Proving the ground-state spin of a ring of 8 sites as a hopping varies

The eight sites have one orbital each, and the eight bonds are 1–2–…–8 and 1–8. The Hamiltonian is H = −t Σ hᵢⱼ + U Σ nᵢ↑nᵢ↓, where hᵢⱼ = Σσ (c†ᵢσ cⱼσ + h.c.) hops along a bond. Here t = 1 and U = 6, so energies are in units of t.

Let H(λ) be this Hamiltonian with the hopping on 1–2 multiplied by λ. E(S) is the finite model's lowest energy with four electrons and total spin S. Which spin is lowest at each point of 0.2 ≤ λ ≤ 0.6?

Lower bounds are rounded down, intervals where the spin is proved are rounded inwards, and those that contain a crossing outwards. Percentages come from the printed intervals.

Values on a grid prove nothing in between, but each E is a minimum of functions linear in λ, and so is concave. It therefore lies above the chord through any two lower bounds, between their points, and below the straight line ⟨H(λ)⟩ of any one trial state, whose slope is that state's hopping energy on the scaled bonds per unit λ. The lower bounds below come from verified Cholesky factorizations (the numbers of multiplets are 336 for S = 0 and 378 for S = 1; 0.2 s in all), and the lines from the lowest state at each point, rounded upwards.

λ | E(0) ≥ | line above E(0) | E(1) ≥ | line above E(1) | other spins ≥
0.2 | −5.3707 | −5.3974 + 0.1342λ | −5.3042 | −5.2304 − 0.3683λ | −4.7247
0.337 | −5.3602 | −5.3663 + 0.0185λ | −5.3604 | −5.2081 − 0.4516λ | −4.7153
0.35 | −5.3601 | −5.3625 + 0.0074λ | −5.3663 | −5.2055 − 0.4591λ | −4.7150
0.6 | −5.3847 | −5.2628 − 0.2031λ | −5.4984 | −5.1417 − 0.5944λ | −4.7296

The lines above E(1) from λ = 0.35 and 0.6 meet at λ ≈ 0.4715, at a height of −5.4220. The nearest rival chord, under E(0), is at −5.3721 there and clears both ends too, so S = 1 on that whole interval. Between λ = 0.2 and 0.337, the chord under E(1) minus the line −5.3974 + 0.1342λ above E(0) goes from 0.06636 to −0.0082254, which gives S = 0 from 0.2 up to 0.321. The points were chosen one at a time, each near the middle of a long stretch that was still open. Using every interval's chords and the lines from its two ends, they decide this much:

point added | proved | share of the range left open
0.2 and 0.6 | S = 0 on (0.2, 0.307); S = 1 on (0.397, 0.6) | 23%
0.35 | S = 0 on (0.2, 0.3348); S = 1 on (0.3386, 0.6) | 0.95%
0.337 | S = 0 on (0.2, 0.3362); S = 1 on (0.3369, 0.6) | 0.18%

The singlet and the triplet cross somewhere in 0.3362 ≤ λ ≤ 0.3369. At λ = 0.337 their lines' slopes are 0.0185 and −0.4516, so raising λ favours the triplet.